Lehmann's bounds on four ¹A₁g levels of two electrons on five charges 3/2 (centred square, R = 1.5 bohr)

Two electrons move in the continuum around fixed point charges: X(2), X(3), X(4) and X(5) go round a square, at a distance R from X(1) at its centre, where R = 1.5. In atomic units Ĥ = h₁ + h₂ + 1/r₁₂, with h = −∇²/2 − (3/2)/r_X(1) − (3/2)/r_X(2) − (3/2)/r_X(3) − (3/2)/r_X(4) − (3/2)/r_X(5). Energies omit the Coulomb energy among the centres, 4·(9/4)/1.5 + 4·(9/4)/2.121 + 2·(9/4)/3 ≈ 11.743. The point group is D4h, with X(1) at (0, 0, 0) and X(2) at (1.50, 0, 0) and the others placed by symmetry. In the sector ¹A₁g (totally symmetric), the levels are E₀ ≤ E₁ ≤ …, with each multiplet counted once. Enclose the lowest few together.

Energy bounds are rounded outwards (lower ones and ρ down, upper ones up), and certified gaps are rounded up. Heights above E₀ and their percentages come from the printed bounds.

The states of h below −1.37 are counted by the eigenvalues above 1 of its Birman–Schwinger kernel. Expanding that in 1425 Sturmians, with a bound on the rest, shows that eigenvalue number 27 is at most 0.976, so there are only 26: 5×a₁g + 4×eu + 2×b₁g + 3×a₂u + 2×b₂g + 2×eg + b₂u + b₁u. Gaussian orbitals |i⟩ approximate those, and eu + b₂g + a₁g + eg more allow for correlation. Bounds on their residuals prove h ≥ Σ eᵢ|i⟩⟨i| − 1.37(1 − P), where P projects on all 32. These are the main ones used below, with their radius about the centre of charge, their mean inverse distance from each kind of centre (which shows where they sit) and their e:

orbital | √⟨r²⟩ | ⟨1/r_X(1)⟩ | ⟨1/r_X(2)⟩ | e
1a₁g | 1.03 | 1.55 | 0.70 | −5.142
1eu | 1.56 | 0.76 | 0.76 | −4.028
1b₁g | 1.75 | 0.64 | 0.82 | −3.466
2a₁g | 1.72 | 1.12 | 0.69 | −3.328
3a₁g | 2.2 | 0.55 | 0.46 | −2.289
4a₁g | 3.2 | 0.53 | 0.39 | −1.824

Without repulsion a configuration has its bare energy, the sum of its e. A state with an electron outside P is only known to lie above −5.142 − 1.37 = −6.512, a ceiling on every bound from these orbitals. Bazley's projection restores part of the repulsion: by Cauchy–Schwarz, 1/r₁₂ is at least the operator that is (Q r₁₂ Q)⁻¹ on a set Q of configurations and 0 elsewhere, so that replacement lowers every level.

Alone in Q, a configuration is lifted by 1/⟨r₁₂⟩, which is less than its true ⟨1/r₁₂⟩, while the others stay at their bare energies. The lowest few are:

sector | configuration | bare | ⟨r₁₂⟩ | bare + 1/⟨r₁₂⟩ | ⟨1/r₁₂⟩
¹A₁g | (1a₁g)² | −5.142 − 5.142 = −10.284 | 1.328 | −9.53 | 0.998
¹A₁g | 1a₁g 2a₁g | −5.142 − 3.328 = −8.470 | 1.757 | −7.90 | 0.892
¹A₁g | (1eu)² | −4.028 − 4.028 = −8.056 | 1.953 | −7.54 | 0.776
¹A₁g | 1a₁g 3a₁g | −5.142 − 2.289 = −7.431 | 2.311 | −7.00 | 0.529
¹A₁g | 1a₁g 4a₁g | −5.142 − 1.824 = −6.966 | 3.143 | −6.65 | 0.442
¹A₁g | (1b₁g)² | −3.466 − 3.466 = −6.932 | 2.265 | −6.49 | 0.635
¹A₁g | (2a₁g)² | −3.328 − 3.328 = −6.656 | 2.206 | −6.20 | 0.636

That projection supplies a ρ ≤ Eₙ. Take the lowest n Ritz functions ψ of K correlated Gaussians, with upper bounds λ and residuals r = (Ĥ − λ)ψ. If their matrix of (Ĥ − x)(Ĥ − ρ) has k negative eigenvalues, then at least k levels lie between x and ρ, so Eₙ₋ₖ > x. That is Lehmann's bound. Even with half its kinetic energy, h is certified to stay above −6.7. So with T the electrons' kinetic energy and any s > 0, Ĥ + c ≥ (T + s)/2 for c = 13.4 + s/2. Dividing the product by Ĥ + c gives a weighted bound, in which (ρ + c)μ takes the place of ‖r‖² when x is near λ, for a certified μ ≥ 2⟨r|(T + s)⁻¹|r⟩. For comparison, "one by one" estimates the gap from applying that to single functions from the top down, each taking as its ρ the better of the result for the level above and Bazley's bound on it.

¹A₁g has 6·7/2 (a₁g⊗a₁g) + 5·6/2 (eu⊗eu) + 2·3/2 (b₁g⊗b₁g) + 3·4/2 (a₂u⊗a₂u) + 3·4/2 (b₂g⊗b₂g) + 3·4/2 (eg⊗eg) + 1·2/2 (b₂u⊗b₂u) + 1·2/2 (b₁u⊗b₁u) = 59 configurations. With Q made from the lowest orbitals:

orbitals | size of Q | E₀ ≥ | E₁ ≥ | E₂ ≥ | E₃ ≥ | E₄ ≥
1 | 1 | −9.531 | −8.470 | −8.056 | −7.431 | −6.966
3 | 2 | −9.508 | −8.470 | −7.514 | −7.431 | −6.966
4 | 3 | −9.506 | −8.470 | −7.493 | −7.431 | −6.966
5 | 5 | −9.468 | −7.824 | −7.431 | −7.419 | −6.966
7 | 7 | −9.463 | −7.824 | −7.431 | −7.413 | −6.966
12 | 13 | −9.454 | −7.815 | −7.404 | −6.986 | −6.966
17 | 23 | −9.448 | −7.792 | −7.395 | −6.984 | −6.615
26 | 42 | −9.447 | −7.790 | −7.391 | −6.969 | −6.614
29 | 50 | −9.441 | −7.782 | −7.387 | −6.969 | −6.612
32 | 59 | −9.434 | −7.768 | −7.383 | −6.965 | −6.602

Take n = 4, ρ = −6.602, s = 2 and c = 14.4. In brackets is each Ritz value's gap to its weighted lower bound, with both rounded outwards:

K | λ₀ | λ₁ | λ₂ | λ₃ | seconds
4 | −9.167 (no bound) | −7.380 (no bound) | −7.075 (no bound) | −6.546 (no bound) | 0.3
8 | −9.313 (2.276) | −7.560 (2.108) | −7.228 (1.720) | −6.752 (2.042) | 0.7
16 | −9.370 (0.130) | −7.647 (1.349) | −7.291 (0.930) | −6.881 (1.244) | 1.7
32 | −9.383 (0.035) | −7.675 (0.151) | −7.326 (0.265) | −6.926 (0.589) | 5.4
64 | −9.3882 (0.0061) | −7.683 (0.025) | −7.334 (0.039) | −6.939 (0.113) | 22
128 | −9.38895 (0.00077) | −7.6850 (0.0036) | −7.3354 (0.0067) | −6.941 (0.017) | 75

At K = 128, the certified gaps compare with the estimates from the matrix's diagonal alone:

level | ‖r‖²/(ρ − λ) | unweighted gap | μ(ρ + c)/(ρ − λ) | weighted gap | one by one
E₀ | 0.321/2.78695 ≈ 0.12 | 0.13 | 0.000271·7.798/2.78695 ≈ 0.00076 | 0.00077 | 0.0011
E₁ | 0.408/1.0830 ≈ 0.38 | 0.41 | 0.000493·7.798/1.0830 ≈ 0.0035 | 0.0036 | 0.010
E₂ | 0.388/0.7334 ≈ 0.53 | 0.60 | 0.000622·7.798/0.7334 ≈ 0.0066 | 0.0067 | 0.012
E₃ | 0.327/0.339 ≈ 0.96 | 0.87 | 0.000694·7.798/0.339 ≈ 0.016 | 0.017 | 0.016

level | leading configurations (uncertified) | best enclosure | height above E₀
E₀ | (1a₁g)² 95% | [−9.38972, −9.38895] | —
E₁ | 1a₁g 2a₁g 78%, (1eu)² 13% | [−7.6886, −7.6850] | [1.70035, 1.70472] (±0.13%)
E₂ | (1eu)² 77%, 1a₁g 2a₁g 12% | [−7.3421, −7.3354] | [2.04685, 2.05432] (±0.18%)
E₃ | 1a₁g 3a₁g 94% | [−6.958, −6.941] | [2.43095, 2.44872] (±0.36%)